Five s and d bosons between the U(5), O(6) and SU(3) limits: the lowest L = 4 level

In the interacting boson model of a nucleus, five bosons occupy one s and five d states. With n_d the number of d bosons, d̃_m = (−1)^m d_(−m) and T_k = [d† × d̃] coupled to rank k,
H = 10 n_d − Q·Q, Q = d†s + s†d̃ − 0.4 (√7/2) T₂,
in units of the quadrupole strength. Bound E, the lowest energy with angular momentum L = 4.

After allowing for any numerical error, bounds are rounded outwards (lower ones down, upper ones up), and gaps come from the printed numbers. In the pair matrices, diagonal elements are rounded down, and the others away from zero.

Q = 0.6 Q′ + 0.4 Q″ mixes generators of O(6) and SU(3), so Q·Q = 0.6 Q′·Q′ + 0.4 Q″·Q″ − 0.42 T₂·T₂. In the labels σ of O(6) and τ of O(5), Q′·Q′ = σ(σ + 4) − τ(τ + 3), while Q″·Q″ = C/2 − 3L(L + 1)/8 with the SU(3) Casimir C = λ² + μ² + λμ + 3λ + 3μ, and T₂·T₂ = [4n_d(n_d + 5) − 4τ(τ + 3) + L(L + 1)]/14. So at L = 4, H = f − 0.6 σ(σ + 4) − 0.2 C, with f = 10.6 n_d + 0.12 n_d² + 0.48 τ(τ + 3) + 3.6, and E is at least the sum of the parts' minima. This L allows τ = 2, 3, 4, 5 with n_d = τ, τ + 2, …, and f is least at n_d = 2, τ = 2. With σ ≤ 5 and C ≤ 10·13 (at λ = 10, μ = 0), E ≥ 30.08 − 27 − 26 ≥ −22.92. The first two parts both conserve τ, and together are tridiagonal in n_d, since σ(σ + 4) = 5·9 − P†P with P = d̃·d̃ − s². At τ = 2 the diagonal is (6.68, 36.52) and the off-diagonal −0.6·(√108), with no eigenvalue below 5.42. Next, τ = 3 has none below 18.87, τ = 4 none below 34.36 and τ = 5 none below 51.80. So E ≥ 5.42 − 26 ≥ −20.58.

H is also a sum over 10 pairs, once one-body terms are shared among 4 partners. On the pair states (s², d²) of spin 0, (sd, d²) of spin 2 and d² of spin 4, the pair Hamiltonian, rounded so that its lowest eigenvalues can only fall, is [−2.5, −4.4722; −4.4722, 3.8], [−1.07, 1.4967; 1.4967, 4.48] and 4.2, with lowest eigenvalues ≥ −4.8202, −1.4479 and 4.2. So E ≥ 10·(−4.8202) ≥ −48.21. Fixing ⟨L·L⟩ = 20 gives −24.25. That optimum is no state, since its unrounded moments give ⟨|d†s − s†d̃|²⟩ ≈ −0.51.

Squares of one-body operators can't be negative, so they can be subtracted from H first, as can any multiple of L·L − 20, which vanishes in this sector. The best choice, rounded, is O₁†·O₁ + 0.67 (L·L − 20), with O₁ = −0.3 d†s + 0.9 s†d̃. The pair matrices become [−1.385, −3.2647; −3.2647, 10.765], [−1.95, 1.4967; 1.4967, 7.425] and −2.235, with lowest eigenvalues ≥ −2.2067, −2.1832 and −2.235. So E ≥ 10·(−2.235) ≥ −22.35. Unrounded, the bound is −22.06. Reoptimized, it falls to −24.25 without the squares of rank 2, while any other one kind can be left out to these digits.

The lowest L = 4 states of the three symmetry limits, and diagonalization (16 states), give upper bounds. The relaxations' moments are uncertified.
source | bound on E | ⟨n_d⟩ | ⟨n_d²⟩ | ⟨Q·Q⟩
U(5) vibrator | ≤ −9.71 | 2.00 | 4.00 | 29.72
O(6) γ-soft rotor | ≤ −11.15 | 2.50 | 7.00 | 36.16
SU(3) rotor | ≤ −4.75 | 3.33 | 12.06 | 38.09
diagonalization | ≤ −14.78 | 2.29 | 5.67 | 37.69
with squares (30 ms) | ≥ −22.06 | 1.48 | 6.26 | 36.87
pairs and L·L (20 ms) | ≥ −24.25 | 1.53 | 7.63 | 39.50
So −20.58 ≤ E ≤ −14.78, with the lower bound from the tridiagonal matrices. Relative to the quadrupole energy 37.69, the gaps are 22% for the separate Casimirs, 15% for the tridiagonal bound, 25% for pairs with ⟨L·L⟩ fixed and 19% with squares. Those last two fix only the mean of L·L, and mixing 2/11 of the true L = 10 level into the L = 0 one meets that at the energy (2/11)·42.00 + (9/11)·(−34.87) ≈ −20.89, which no positivity condition could exclude.

Two lower bounds and the upper bound, for even L up to 8:
L | tridiagonal | with squares | E ≤
0 | −44.36 | −35.37 | −34.87
2 | −34.37 | −31.39 | −26.81
4 | −20.58 | −22.06 | −14.78
6 | −3.17 | −7.36 | 0.87
8 | 17.72 | 14.03 | 19.86
E(2) − E(0) lies between 3.48 and 8.56, and the ratio [E(4) − E(0)]/[E(2) − E(0)] between 1.72 and 5.78.